Seven neutrons in the 0k17/2 shell with a quadrupole force: bounds on the lowest I = 39/2 level

Seven neutrons occupy one j = 17/2 orbit, a finite basis of 18 states. In MeV,
H = −n₀ − 0.89 n₂ − 0.65 n₄ − 0.32 n₆ + 0.04 n₈ + 0.35 n₁₀ + 0.5 n₁₂ + 0.37 n₁₄ − 0.21 n₁₆,
where n_J counts the pairs of angular momentum J = 0, 2, …, 16. The pair energies are those of a pure quadrupole–quadrupole attraction, rounded. Bound E, the lowest of the 38 levels with total spin I = 39/2.

Bounds are rounded outwards (lower ones down, upper ones up), and the certificate's collected terms down. Gaps and percentages come from the printed numbers.

⟨H⟩ depends only on the mean n_J ≥ 0, so minimizing it under any conditions that every state obeys bounds E from below. There are 7·6/2 = 21 pairs, so E ≥ 21·(−1) = −21. Written as a sum over pairs, I² fixes X = 6 n₂ + 20 n₄ + 42 n₆ + 72 n₈ + 110 n₁₀ + 156 n₁₂ + 210 n₁₄ + 272 n₁₆ at I(I + 1) + 7·5·j(j + 1) = 1599/4 + 11305/4 = 3226. These sum rules give −11.64, at n₀ ≈ 9.14 and n₁₆ ≈ 11.86.

The square of the rank-k multipole operator (k = 2, …, 17) can't be negative. Recoupled into pairs, it is G_k = 7 + 2 Σ R_k(J) n_J ≥ 0, with R_k(J) = −18{17/2 17/2 J; 17/2 17/2 k} (a 6j symbol). With v particles unpaired (the seniority), the quasi-spin Casimir gives n₀ = (7 − v)(13 − v)/36. The levels divide into 1 with v = 3, 9 with v = 5 and 28 with v = 7, so n₀ ≤ 10/9.

Of these 17 inequalities the minimum violates nine. Each step imposes the violated one that raises the bound most. Only the closest runners-up are named, and bounds come from the unrounded minima.
1. G₃ = 7 − (9044 n₀ + 7091 n₂ + 3241 n₄ − 994 n₆ − 3766 n₈ − 3595 n₁₀ − 329 n₁₂ + 3640 n₁₄ + 1904 n₁₆)/4522 is −16.3 there. Imposing G₃ ≥ 0 gives E ≥ −7.23, at n₄ ≈ 5.10, n₆ ≈ 5.23 and n₁₆ ≈ 10.68. In its place, G₅ (which was −22) would give −8.87, G₁₇ (which was −11) would give −8.92 and G₇ (which was −17) would give −10.63.
2. G₄ = 7 + (14212 n₀ + 9229 n₂ + 763 n₄ − 5474 n₆ − 5126 n₈ + 935 n₁₀ + 5489 n₁₂ + 440 n₁₄ − 6256 n₁₆)/7106 is −5.88 there. Imposing G₄ ≥ 0 gives E ≥ −6.31, at n₀ ≈ 3.63, n₆ ≈ 2.27, n₈ ≈ 4.89 and n₁₆ ≈ 10.22. In its place, G₆ (which was −7.0) would give −7.04 and G₁₆ (which was −1.3) would give −7.20.
3. G₅ ≈ 7 − 2 n₀ − 0.983 n₂ + 0.4206 n₄ + 0.8345 n₆ + 0.0042 n₈ − 0.7209 n₁₀ − 0.0181 n₁₂ + 0.707 n₁₄ − 0.9303 n₁₆ is −7.9 there. Imposing G₅ ≥ 0 gives E ≥ −5.44, at n₄ ≈ 7.103, n₆ ≈ 0.7582, n₁₀ ≈ 2.348, n₁₂ ≈ 1.218 and n₁₆ ≈ 9.573. In its place, G₇ (which was −8.1) would give −6.19.
4. G₆ ≈ 7 + 2 n₀ + 0.6347 n₂ − 0.7703 n₄ − 0.4437 n₆ + 0.6201 n₈ + 0.2212 n₁₀ − 0.6705 n₁₂ + 0.518 n₁₄ − 0.7248 n₁₆ is −6.04 there. Imposing G₆ ≥ 0 gives E ≥ −5.09, at n₀ ≈ 2.15, n₄ ≈ 0.305, n₆ ≈ 6.64, n₁₂ ≈ 2.41, n₁₄ ≈ 0.313 and n₁₆ ≈ 9.19. In its place, G₈ (which was −0.096) would give −5.44.
5. G₇ ≈ 7 − 2 n₀ − 0.2706 n₂ + 0.8762 n₄ − 0.1587 n₆ − 0.5775 n₈ + 0.556 n₁₀ − 0.1241 n₁₂ − 0.1484 n₁₄ − 0.4522 n₁₆ is −2.6 there. Imposing G₇ ≥ 0 gives E ≥ −5.00, at n₀ ≈ 0.149, n₂ ≈ 2.93, n₆ ≈ 5.06, n₈ ≈ 1.14, n₁₂ ≈ 2.03, n₁₄ ≈ 0.612 and n₁₆ ≈ 9.08. In its place, n₀ ≤ 10/9 would give −5.05.
Now all 17 hold. For a certificate, subtract the conditions with rounded multipliers, collect terms, and give all 21 pairs the lowest coefficient:
H ≥ H − 0.5067 G₃ − 0.425 G₄ − 0.2891 G₅ − 0.1377 G₆ − 0.03241 G₇ − 0.004522 (X − 3226)
≥ 4.8516 − 0.4690 n₀ − 0.4690 n₂ − 0.4669 n₄ − 0.4690 n₆ − 0.4689 n₈ − 0.4463 n₁₀ − 0.4691 n₁₂ − 0.4690 n₁₄ − 0.4691 n₁₆
≥ 4.8516 − 21·0.4691 ≥ −5.00.
Leaving out one group at a time, the linear program falls to −10.88 without the odd-rank G_k and to −7.23 without the even-rank G_k, and can spare seniority.

Trial states in this sector bound E from above. The one of seniority 3, with n_J ≈ 1.11, 0.43, 1.19, 1.81, 1.73, 2.12, 3.23, 4.70, 4.69, gives E ≤ 0.34. The best I = 39/2 vector in 256 determinants (20 ms), with n_J ≈ 0.26, 1.10, 1.74, 2.12, 2.18, 1.83, 2.27, 3.30, 6.22, gives E ≤ −1.26. (A state of greatest G₂ does as well, to two decimals.) The best vector's excess of 3.74 MeV over −5.00 comes from the certificate's terms (multiplier times value in the unrounded state), led by 0.425·2.66 for G₄ (30%), 0.5067·2.13 for G₃ (29%), 0.2891·3.10 for G₅ (24%), 0.1377·3.38 for G₆ (12%) and 0.03241·3.54 for G₇ (3%).

For O of the form a†a†a† (T1) or a†a†a (T2), the three-body terms of O†O + OO† ≥ 0 cancel, which leaves 46 matrix conditions on the n_J, of size ≤ 9. Step 5 violates 27, above all T2 at rank 11/2. That one implies 16 n₀ + 16 n₂ + 17 n₄ + 18 n₆ + 27 n₈ + 18 n₁₀ + 6 n₁₂ + 89 n₁₄ − 65 n₁₆ ≥ 0, where step 5 has −352, and this cut alone gives −3.94. With all 46, a minimum (uncertified) has n_J ≈ 0.00, 1.90, 1.59, 2.43, 1.91, 1.55, 1.65, 3.18, 6.80.
conditions | E ≥ | gap | time
sum rules | −11.64 | 419% | <1 ms
linear program | −5.00 | 151% | 3 ms
+ T1 | −4.39 | 126% | 20 ms
+ T2 | −2.32 | 43% | 60 ms
Gaps to the upper bound are shares of the 2.48 MeV of binding below 1.22, the mean energy of all states. So −2.32 ≤ E ≤ −1.26 MeV, with the lower bound from the T2 row, whose own certificate isn't printed.

Nearby spins have these numbers of levels, two lower bounds and upper bound.
I | levels | linear program | + T1, T2 | E ≤
31/2 | 52 | −5.65 | −2.89 | −1.94
33/2 | 51 | −5.50 | −2.76 | −1.89
35/2 | 46 | −5.35 | −2.62 | −1.67
37/2 | 44 | −5.18 | −2.47 | −1.61
39/2 | 38 | −5.00 | −2.32 | −1.26
41/2 | 36 | −4.82 | −2.15 | −1.32
43/2 | 30 | −4.62 | −1.98 | −0.88
45/2 | 28 | −4.42 | −1.80 | −1.01
A further trial vector, of unrestricted spin, puts the ground state at or below −3.37. Run on all 38 possible spins, listed or not, the linear program leaves I ≤ 53/2 for it, the least bound among the rest being −3.27 at I = 55/2. Adding T1 and T2 leaves I ≤ 21/2, the least bound among the rest being −3.34 at I = 23/2.